Two-photon Rabi model: can a converged truncation be trusted?

A doublet (σz = ±1, σ₊ = σ₋† = |↑⟩⟨↓|) couples to an untruncated oscillator a. In units of a's quantum,
H = a†a + 2.5σz + 0.51(a² + a†²)(σ₊ + σ₋).
Among the states that H connects to |0,↓⟩ (no quanta), the lowest level seems to settle when a few are kept. Is that plateau the sector's ground energy?

Bounds are rounded outwards (lower ones down, upper ones up).

a²σ₊ annihilates |0,↓⟩, and a†²σ₊ and a†²σ₋ alternately generate |0,↓⟩, |2,↑⟩, |4,↓⟩, |6,↑⟩, |8,↓⟩, …. In this chain d(n) = ⟨n|H|n⟩ and β(n) = ⟨n−1|H|n⟩², counting sites from 0.
|4j,↓⟩: d(2j) = 4j − 2.5, β(2j) = 0.2601(4j)(4j−1).
|4j+2,↑⟩: d(2j+1) = (4j+2) + 2.5 = 4j + 4.5, β(2j+1) = 0.2601(4j+2)(4j+1).
Thus d = −2.5, 4.5, 1.5, 8.5, 5.5, 12.5, 9.5, 16.5, … and β = 0, 0.5202, 3.1212, 7.803, 14.5656, 23.409, 34.3332, 47.3382, ….

Cut after sites 1, 2, 3, 4, 6 and 8, the chain gives the upper bounds −2.573541, −2.582339, −2.584432, −2.584959, −2.585180 and −2.585209.

Further along, a flat wave of alternating sign has about this energy:
n | (d(n) + d(n+1))/2 | β(n+1) | β(n+2) | mean d minus both √β
2 | 5 | 7.803 | 14.5656 | −1.61
4 | 9 | 23.409 | 34.3332 | −1.70
10 | 21 | 120.1662 | 143.5752 | −1.94
20 | 41 | 447.8922 | 492.1092 | −2.35
40 | 81 | 1727.5842 | 1813.4172 | −3.15
100 | 201 | 10560.5802 | 10771.2612 | −5.55
200 | 401 | 41928.6402 | 42347.4012 | −9.55
400 | 801 | 167088.7602 | 167923.6812 | −17.5

Far out, d grows as 4j and √β as 2.04j. Put the amplitudes 1, −1, … on the 100 sites from n = 2j, which have 99 links between them. The energy is (Σd − 2Σ√β)/100:
j | Σd | Σ√β ≥ | energy ≤
10 | 13900 | 7043.29 | −1.8
50 | 29900 | 15121.73 | −3.4
100 | 49900 | 25219.74 | −5.3
200 | 89900 | 45415.74 | −9.3
1000 | 409900 | 206983.75 | −40.6
Its leading term is (4 − 198·2.04/100)j ≈ −0.0392j, which tends to −∞. So H has no lower bound in this sector, and −2.585209 is not a ground-state energy.

Longer cuts give −2.585215 after site 60, −3.34 after site 100 and −6 after site 200.